Order of two Bloch levels at k = (1, 0, 0) in a body-centred tetragonal lattice with space group I4₁/amd

A particle in the infinite continuum has H = −∇² + V, with

V = −0.4 C₁ + 0.3 C₂
C₁ = cos x cos z − sin y sin z
C₂ = cos 2x cos 2y

The coordinates are the phases bᵢ·r of the conventional cell's reciprocal basis, so ∇² = ∂x² + ∂y² + 1.5∂z², with energies in units of ħ²b₁²/2m. Reciprocal vectors G = (h, j, l) have integer entries with h + j + l even, and |G|² = h² + j² + 1.5l².

At Bloch vector k = (1, 0, 0), sector A is odd under (x, y, z) → (−y + π/2, −x + π/2, −z + 3π/2) and (−x, y + π, −z). Sector B is even under (−x, y, z) and (y + π/2, −x + 3π/2, −z + π/2). Bound their lowest levels, E_A and E_B, and Δ = E_B − E_A.

Bounds are rounded outwards (lower ones down, upper ones up). Percentages and bounds on Δ come from the printed numbers.

Term by term V ≥ −(0.4×2 + 0.3×1) = −1.1, and subdividing the cell proves V ≥ v = −0.866.

Sector A has symmetrized waves of kinetic energy 1, 3.5, 5, …, of which eleven are needed.

function | kinetic energy t | mean square
f₁ = sin x − cos y | 1 | 1
f₂ = cos x cos y cos z + sin x sin y sin z | 3.5 | 1/4
f₃ = cos 2x cos y + sin x cos 2y | 5 | 1/2
f₄ = sin 2x cos z + sin 2y sin z | 5.5 | 1/2
f₅ = sin x cos 2z + cos y cos 2z | 7 | 1/2
f₆ = cos 2x cos y cos 2z − sin x cos 2y cos 2z | 11 | 1/4
f₇ = sin 2x sin y sin 2z − cos x sin 2y sin 2z | 11 | 1/4
f₈ = cos 3x cos y cos z − sin x sin 3y sin z | 11.5 | 1/4
f₉ = sin 3x sin y sin z − cos x cos 3y cos z | 11.5 | 1/4
f₁₀ = sin 3x cos 2y − cos 2x cos 3y | 13 | 1/2
f₁₁ = cos 3x cos 3y cos z + sin 3x sin 3y sin z | 19.5 | 1/4

C₁f₁ = −f₂ + (1/2) f₄
C₂f₁ = −(1/2) f₃ + (1/2) f₁₀
Vf₁ = 0.4 f₂ − 0.15 f₃ − 0.2 f₄ + 0.15 f₁₀
C₁f₂ = −(1/4) f₁ + (1/4) f₃ + (1/4) f₅ + (1/4) f₆ + (1/4) f₇
C₂f₂ = (1/4) f₂ + (1/4) f₈ − (1/4) f₉ + (1/4) f₁₁
Vf₂ = 0.1 f₁ + 0.075 f₂ − 0.1 f₃ − 0.1 f₅ − 0.1 f₆ − 0.1 f₇ + 0.075 f₈ − 0.075 f₉ + 0.075 f₁₁

So f₁ has energy θ = 1, and squared couplings (after normalization) w₂ = 0.4²/4 = 0.04, w₃ = 0.15²/2 = 0.01125, w₄ = 0.2²/2 = 0.02 and w₁₀ = 0.15²/2 = 0.01125. Orthogonal to f₁ and f₂, H ≥ t + v ≥ 5 − 0.866 = 4.134. So E = 0.9752 is a lower bound if the Schur complement of H − E on f₁ and f₂ is nonnegative. Each other function lowers that by at most the product of its couplings over t + v − E, which leaves [[a, b], [b, c]], with
a = 0.0248 − 0.01125/3.1588 − 0.02/3.6588 − 0.01125/11.1588 ≥ 0.01476
c = 0.64995 − 0.005/3.1588 − 0.005/5.1588 − 0.005/9.1588 − 0.0028125/9.6588 − (9/6400)/17.6588 ≥ 0.64648
|b| = |0.1 − 0.0075/3.1588| ≤ 0.09763
As a > 0 and ac ≥ b², E_A ≥ 0.9752. From above, f₁ + u f₂ has energy (1 + 0.2 u + 0.89375 u²)/(1 + 0.25 u²), and u = −0.15 gives E_A ≤ 0.9846.

Sector B starts at t = 1, 1.5, 3.5, …, of which nine are needed.

function | t | mean square
g₁ = cos x − sin y | 1 | 1
g₂ = cos z + sin z | 1.5 | 1
g₃ = cos x sin y cos z + cos x sin y sin z | 3.5 | 1/4
g₄ = cos 2x sin y + cos x cos 2y | 5 | 1/2
g₅ = cos 2x cos z − cos 2y sin z | 5.5 | 1/2
g₆ = cos x cos 2z + sin y cos 2z | 7 | 1/2
g₇ = cos x sin 2z − sin y sin 2z | 7 | 1/2
g₈ = cos 2x cos 2y cos z + cos 2x cos 2y sin z | 9.5 | 1/4
g₉ = cos 3x cos 2y − cos 2x sin 3y | 13 | 1/2

C₁g₁ = (1/2) g₂ − g₃ + (1/2) g₅
C₂g₁ = (1/2) g₄ + (1/2) g₉
Vg₁ = −0.2 g₂ + 0.4 g₃ + 0.15 g₄ − 0.2 g₅ + 0.15 g₉
C₁g₂ = (1/2) g₁ + (1/2) g₆ + (1/2) g₇
C₂g₂ = g₈
Vg₂ = −0.2 g₁ − 0.2 g₆ − 0.2 g₇ + 0.3 g₈

Here θ = 1, and w₂ = 0.2² = 0.04, w₃ = 0.4²/4 = 0.04, w₄ = 0.15²/2 = 0.01125, w₅ = 0.2²/2 = 0.02 and w₉ = 0.15²/2 = 0.01125. Keeping g₁ and g₂, with E = 0.899 below 3.5 − 0.866:
a = 0.101 − 0.04/1.735 − 0.01125/3.235 − 0.02/3.735 − 0.01125/11.235 ≥ 0.0681
c = 0.601 − 0.04/5.235 − 0.0225/7.735 ≥ 0.5904
b = −0.2
As a > 0 and ac ≥ b², E_B ≥ 0.899. From above, g₁ + u g₂ has energy (1 − 0.4 u + 1.5 u²)/(1 + u²), and u = 0.35 gives E_B ≤ 0.930.

So far −0.0856 ≤ Δ ≤ −0.0452, which already puts B lower. Now let P project on a sector's n functions of least kinetic energy, listed above or not. Ritz's upper bound ignores the rest. Schur's lower bound keeps the couplings to them, but lowers V to −0.866 among them. Aronszajn's lowers W = V + 0.866 ≥ 0 to WP(PWP)⁻¹PW, and also bounds the second level, which Temple's inequality needs.

sector | n | Ritz (upper) | Schur | Aronszajn | Temple | (upper − best lower)/splitting | time
A | 1 | 1.000 | 0.966 | 0.967 | 0.951 | 47% | 10 ms
A | 3 | 0.9824 | 0.9758 | 0.9758 | 0.9701 | 9.4% | 19 ms
A | 7 | 0.9780 | 0.9768 | 0.9768 | 0.9734 | 1.7% | 14 ms
A | 17 | 0.9769466 | 0.9769425 | 0.9769425 | 0.9769182 | 0.0058% | 19 ms
A | 39 | 0.97694277 | 0.97694275 | 0.97694275 | 0.97694259 | 2.8×10⁻⁵% | 33 ms
B | 1 | 1.00 | 0.54 | 0.58 | −0.98 | 598% | 15 ms
B | 3 | 0.916 | 0.904 | 0.905 | 0.842 | 16% | 16 ms
B | 8 | 0.9080 | 0.9066 | 0.9066 | 0.8876 | 2.0% | 16 ms
B | 18 | 0.9067530 | 0.9067477 | 0.9067477 | 0.9066115 | 0.0076% | 23 ms
B | 40 | 0.90674800 | 0.90674797 | 0.90674797 | 0.90674694 | 4.3×10⁻⁵% | 0.1 s

Hence −0.07019480 ≤ Δ ≤ −0.07019475, and B is lower. Among all the levels at this k (uncertified), E_A is shared by bands 3 and 4 and E_B is shared by bands 1 and 2.

First-order perturbation theory gives Δ = 0, missing the splitting. Second order gives 1 − 0.04/2.5 − 0.01125/4 − 0.02/4.5 − 0.01125/12 ≈ 0.9758 for A, which is provably too low, by about 1.6% of |Δ|. For B it gives 1 − 0.04/0.5 − 0.04/2.5 − 0.01125/4 − 0.02/4.5 − 0.01125/12 ≈ 0.8958, which is provably too low, by about 16% of |Δ|.

Against E_B ≈ 0.9067480, at n = 8 the Ritz value, 0.9079535, is 0.0012055 too high and the Schur bound, 0.9066636, is 0.0000844 too low. The omitted part of the state has mean kinetic energy 12 and mean potential −0.18 (uncertified), where the bound assumes −0.866. Giving every omitted function the least of their kinetic energies, 9, makes the Schur bound 0.9061306, which multiplies its error by 7.3. Using the floor −1.1 instead makes the Schur bound 0.9066324, which multiplies its error by 1.4.